Boundary terms in a cluster bound for the Hubbard model on a chain with triangles, pentagons and four sites per cell at n = 1

Spin-½ electrons move on an infinite one-dimensional lattice with sites A, B, C and D in each cell. Each cell's bonds, with the far end's cell offset in brackets, are of four types:
  α: A–B, A–D, A–B(1), A–D(1)
  β: B–C, C–D
  γ: B–D
  δ: C–C(1)
Each site has four bonds.

  H = −Σ_bonds t T_ij + Σ_sites U d_i,

with T_ij = Σ_σ (c†_iσ c_jσ + h.c.), n_i = n_i↑ + n_i↓ and d_i = n_i↑ n_i↓. Here t = 1 and U = 5. There is n = 1 electron per site, and e is the ground-state energy per site.

Take the cluster A0 C0 A1 B1 C1 D1, with sites numbered 1 to 6 in that order. Sites are named by position, so B1 is site B of cell 1. Which equalities between the means of equivalent operators raise its lower bound on e most, once the weights of H's own terms are optimized?

Bounds are rounded outwards (lower ones down, upper ones up). Gaps and percentages come from the printed numbers.

Averaging a ground state over the lattice's symmetries keeps its energy and gives equivalent terms equal means. The equivalent sites are B ~ D. So if a cluster operator h has the same total coefficient, for each type of term, as one cell of H − μ Σ n_i, then 4e − 4μ = ⟨h⟩, which is at least the lowest level λ of h over all sectors of particle number and Sᶻ. Each bound has its own best μ, and a cluster's means refer to a mixture of the lowest states of h with the right density. The cluster has the bonds α 14 16 34 36, β 45 56, γ 46, δ 25. Equal weights give
  h = −(T_14 + T_16 + T_25 + T_34 + T_36 + T_45 + T_46 + T_56) + 2.5(d_1 + d_2 + d_3 + d_5) + 5(d_4 + d_6) − μ[0.5(n_1 + n_2 + n_3 + n_5) + (n_4 + n_6)],
and e ≥ −0.9524 at μ ≈ 2.17. The largest sector has 400 states. Some of the means that should agree are (uncertified)
  d_2 0.115, d_5 0.137.
The optimized weights, at μ = 2.18, round to
  h = −4(T_14 + T_16 + T_34 + T_36)/4 − 2(T_45 + T_56)/2 − T_46 − T_25 + 5(d_1 + d_3)/2 + 10(d_4 + d_6)/2 + 5 d_5 − 2.18(n_1 + n_3)/2 − 4.36(n_4 + n_6)/2 + 0.14 n_2 − 2.32 n_5.
With 0, 1, 2, … electrons the lowest levels are about 0.00, −5.00, −9.24, −11.07, −11.91, −12.502, −12.499, −11.73, −10.71, −8.90, −5.89, −1.88, 2.56. The proved minimum gives e ≥ [−12.5016 + 2.18 × 4]/4 = −0.9454. A separate certificate, not shown, has less rounded coefficients, and its own minimum over all particle numbers gives −0.9447.

Upper bounds come from trial states. Uncorrelated sites, filled at random so as to minimize just the on-site terms, have energy 0. A Hartree–Fock state (local spins up to 0.42, a net spin of 0.06 per site) gives e ≤ −0.5699. Matrix-product states of bond dimension 16, 40 and 100 give e ≤ −0.6439, −0.6625 and −0.6699. A gap is the distance from a lower bound to −0.6699, relative to the energy 0.6699 gained over the uncorrelated sites.

If operators F and G are equivalent in the lattice, a multiple of F − G may be added to h, and the best one forces ⟨F⟩ = ⟨G⟩. Below, operators are averaged over the permutations generated by (4 6). We write S_i for the spin at i, X_ij = Σ_σ (c†_iσ c_jσ + h.c.) n_i,−σ, Y_ij = Σ_σ (c†_iσ c_jσ + h.c.)(n_i,−σ − n_j,−σ)² and S_ij = ½ c†_i σ c_j + h.c. (σ being the Pauli matrices). For the five types of operator whose means disagree most, among simple ones on up to three orbitals, imposing just the most violated relation gives
  n_2 T_15 − n_5 T_12, with mean 0.521: e ≥ −0.9323;
  T_15 − T_12, with mean 0.388: e ≥ −0.9319;
  Y_15 − Y_12, with mean 0.254: e ≥ −0.9347;
  X_51 − X_21, with mean 0.222: e ≥ −0.9354;
  X_15 − X_12, with mean 0.166: e ≥ −0.9273.
Each step below makes such trials and keeps the best, reoptimizing all coefficients. An arrow is a translation, and ~ another symmetry.
step | F | G | their sites | ⟨F⟩, ⟨G⟩ before | both after | lower bound | its rise as a share of the starting gap
1 | X_15 | X_12 | A0 C1 ~ A0 C0 | −0.025, −0.191 | −0.034 | −0.9273 | 6.3%
2 | S_2·S_15 | S_5·S_12 | C0 A0 C1 ~ C1 A0 C0 | 0.152, 0.002 | 0.096 | −0.9215 | 2.1%
3 | S_4·S_15 | S_4·S_35 | B1 A0 C1 ~ B1 A1 C1 | −0.021, −0.112 | −0.061 | −0.9164 | 1.9%
4 | T_35 | T_12 | A1 C1 → A0 C0 | 0.026, −0.254 | −0.124 | −0.9064 | 3.6%
5 | S_3·S_5 | S_1·S_2 | A1 C1 → A0 C0 | 0.044, −0.069 | −0.005 | −0.9027 | 1.3%
6 | n_1 T_46 | n_3 T_46 | A0 B1 D1 ~ A1 B1 D1 | 0.135, 0.112 | 0.156 | −0.9020 | 0.3%
7 | Y_12 | Y_35 | A0 C0 → A1 C1 | −0.067, −0.095 | −0.087 | −0.9015 | 0.2%
8 | S_1·S_45 | S_3·S_45 | A0 B1 C1 ~ A1 B1 C1 | 0.052, 0.040 | 0.046 | −0.9012 | 0.1%
9 | X_51 | X_21 | C1 A0 ~ C0 A0 | −0.032, −0.048 | −0.041 | −0.9008 | 0.1%

At step 2 the largest mismatch, 0.178 between n_2 T_15 and n_5 T_12, would have gained 0.0021, against 0.0058 for the one kept.

Optimizing the weights of H's terms imposes 5 relations and gives −0.9447. Whole families, with P_ij = c†_i↑ c†_i↓ c_j↓ c_j↑ + h.c. and R_kij = c†_k↑ c†_k↓ (c_i↓ c_j↑ + c_j↓ c_i↑) + h.c., add to that:
family | more relations | lower bound | share of that gap closed
+ X_ij | 8 | −0.9188 | 9.4%
+ T_ij | 2 | −0.9283 | 6.0%
+ S_k·S_ij | 8 | −0.9284 | 5.9%
+ n_k T_ij | 8 | −0.9286 | 5.9%
+ d_k T_ij | 8 | −0.9303 | 5.2%
+ Y_ij | 3 | −0.9319 | 4.7%
+ R_kij | 8 | −0.9327 | 4.4%
+ S_i·S_j | 3 | −0.9368 | 2.9%
+ n_k S_i·S_j | 8 | −0.9369 | 2.8%
+ P_ij | 3 | −0.9375 | 2.6%
+ n_i n_j | 3 | −0.9433 | 0.5%
+ n_i d_j | 8 | −0.9435 | 0.4%
+ d_k S_i·S_j | 8 | −0.9443 | 0.1%
+ d_i d_j | 3 | −0.9444 | 0.1%
+ the families on up to two orbitals together | 33 | −0.9024 | 15%
+ the families on up to three orbitals together | 83 | −0.8970 | 17%
The first eight families' largest mismatches at the optimized weights are X_51 0.013 against X_21 −0.209; T_15 −0.044 against T_12 −0.432; S_2·S_15 0.178 against S_5·S_12 0.022; n_2 T_15 0.105 against n_5 T_12 −0.416; d_2 T_15 0.065 against d_5 T_12 −0.067; Y_15 −0.016 against Y_12 −0.270; R_512 −0.012 against R_215 −0.149; S_1·S_5 0.052 against S_1·S_2 −0.092.
The family n_k n_i n_j, with two relations, gains next to nothing alone and has no row. The last row took 10 s from a warm start, and the nine chosen relations reach 92% of its gain over their starting point.

The gap 0.2271 of the best bound splits among the terms of H by the difference of their uncertified means:
term | coefficient per site | mean in the bound | in the best trial state | part of the gap
d_i on A | 1.25 | 0.0768 | 0.0974 | 0.026
d_i on B and D | 2.5 | 0.1037 | 0.0915 | −0.031
d_i on C | 1.25 | 0.1290 | 0.1411 | 0.015
T_ij on α bonds | −1 | 0.7782 | 0.5508 | 0.227
T_ij on β bonds | −0.5 | 0.3246 | 0.5307 | −0.103
T_ij on γ bonds | −0.25 | 0.2752 | 0.7088 | −0.108
T_ij on δ bonds | −0.25 | 1.6167 | 0.8145 | 0.201

Result: −0.8970 ≤ e ≤ −0.6699, a gap of 34%. The lower bound comes from adding the families on up to three orbitals together, by a separate certificate that is not shown. The best mean-field energy found, −0.5699, is too high by 0.1000 to 0.3271.